Do 5dσ and 5gσ cross in CaH²⁰⁺?

An electron in ℝ³ has H = −½Δ − 20/r_A − 1/r_B in atomic units, with A and B fixed R apart. In ξ = (r_A+r_B)/R and η = (r_B−r_A)/R, the level 5dσ has axial angular momentum m = 0, 2 nodes in ξ and 2 nodes in η, and 5gσ has m = 0, no node in ξ and 4 nodes in η (the names are those of the united atom). Are their energies E(R) ever equal?

Bounds are rounded outwards (lower ones down, upper ones up). The column "apart by at least" and the percentage come from the printed bounds.

5dσ starts from charge 21's 5d as −441/50 − (168/125)R². 3sσ, 4pσ and 5dσ never cross, so at large R they end at −200/9 (n = 3 on A), −25/2 (n = 4 on A) and −8 (n = 5 on A), 5dσ with parabolic numbers n₁ = 2, n₂ = 2. There it is about −8 − 1/R.
5gσ starts from charge 21's 5g as −441/50 − 0.2036R². 1sσ, 2pσ, 3dσ, 4fσ and 5gσ never cross, so at large R they end at −200 (n = 1 on A), −50 (n = 2 on A), −200/9 (n = 3 on A), −25/2 (n = 4 on A) and −8 (n = 5 on A), 5gσ with parabolic numbers n₁ = 0, n₂ = 4. There it is about −8 − 1/R − 3/(2R²).
These series put 5dσ lower at small R and 5gσ lower at large R.

With E = −2p²/R², 2r_Ar_B(H−E) is the sum of X = −∂(ξ²−1)∂ + p²(ξ²−1) − 21Rξ on ξ > 1 and Y = −∂(1−η²)∂ + p²(1−η²) − 19Rη on |η| < 1. 5dσ pairs X's third eigenvalue α with Y's third β, and 5gσ the lowest with the fifth. As α + β grows with p and vanishes at the level, a level is above a trial energy exactly when its α + β > 0 there. On Laguerre and Legendre series, X and Y are diagonal plus a sum of squares. Dropping the squares beyond a cut gives exact floors under α and β, and zeroing the coefficients beyond it gives ceilings.
At R = 0.5 and p = 1.055, 5dσ has α ≤ −8.49 and β ≤ 8.41, so α + β ≤ −0.08; 5gσ has α ≥ −21.07 and β ≥ 21.13, so α + β ≥ 0.06. So 5dσ < −2(1.055/0.5)² < 5gσ.
At R = 0.8 and p = 1.69, 5dσ has α ≥ −9.9 and β ≥ 10.1, so α + β ≥ 0.2; 5gσ has α ≤ −23.05 and β ≤ 22.93, so α + β ≤ −0.12. So 5gσ < −2(1.69/0.8)² < 5dσ.
Hence they cross between 0.5 and 0.8. At 0.8, cuts at N Laguerre and L Legendre terms give:
N | L | 5gσ | 5dσ | apart by at least | time
4 | 6 | [−9.90, −8.58] | [−9.07, −8.65] | overlap | 10 ms
4 | 8 | [−9.03, −8.97] | [−8.81, −8.69] | 0.16 | 10 ms
5 | 10 | [−8.986, −8.985] | [−8.787, −8.786] | 0.198 | 10 ms

Bisecting [0.5, 0.8], with cuts that enclose each level to 1/30 of their difference before rounding:
R | 5dσ | 5gσ | lower | N, L (each the larger of the two levels')
0.6 | [−8.9084, −8.9082] | [−8.9030, −8.9029] | 5dσ | 5, 10
0.7 | [−8.846, −8.844] | [−8.940, −8.938] | 5gσ | 5, 9
0.65 | [−8.877, −8.876] | [−8.921, −8.919] | 5gσ | 5, 9
0.62 | [−8.896, −8.895] | [−8.910, −8.909] | 5gσ | 5, 9
0.61 | [−8.9019, −8.9017] | [−8.9062, −8.9061] | 5gσ | 5, 10
0.605 | [−8.90502, −8.90500] | [−8.90452, −8.90450] | 5dσ | 5, 10
0.608 | [−8.9031, −8.9030] | [−8.9055, −8.9054] | 5gσ | 5, 10
0.606 | [−8.90438, −8.90436] | [−8.90484, −8.90482] | 5gσ | 5, 10
A crossing lies in [0.605, 0.606], a range of 0.17%. The product RE falls as R grows, by the virial theorem, so the energy there is between 0.606×(−8.9044)/0.605 ≥ −8.920 and 0.605×(−8.905)/0.606 ≤ −8.890, using long cuts for 5dσ's floor at 0.606 and its ceiling at 0.605.

There, uncertified, 5dσ has kinetic energy 8.52, ⟨ξ⟩ = 2.48 and ⟨η⟩ = −0.15 in its eigenfunctions of X and Y, and 5gσ has 9.10, 3.47 and −0.16, so the slopes differ by 0.58/0.605 ≈ 0.96. Both have m = 0, yet the non-crossing rule fails, because α is a further conserved quantity: about −9.10 for 5dσ and −21.7 for 5gσ.

Since RE falls, on a stretch [x, y] the difference 5dσ − 5gσ is at least (y × 5dσ's floor at y − x × 5gσ's ceiling at x)/y:
on [1.39, 1.5], (1.39×9.4 − 1.5×8.6)/1.5 ≥ 0.110;
on [1.294, 1.39], (1.294×9.39 − 1.39×8.57)/1.39 ≥ 0.171;
on [1.216, 1.294], (1.216×9.31 − 1.294×8.6)/1.294 ≥ 0.148;
on [1.151, 1.216], (1.151×9.25 − 1.216×8.62)/1.216 ≥ 0.135;
on [1.096, 1.151], (1.096×9.2 − 1.151×8.64)/1.151 ≥ 0.120;
on [1.049, 1.096], (1.049×9.16 − 1.096×8.66)/1.096 ≥ 0.107;
on [1.009, 1.049], (1.009×9.12 − 1.049×8.68)/1.049 ≥ 0.0922;
on [0.8, 0.802], (0.8×8.98 − 0.802×8.79)/0.802 ≥ 0.167.
With 9 more such stretches, not shown, that excludes a crossing from 0.8 to 1.5.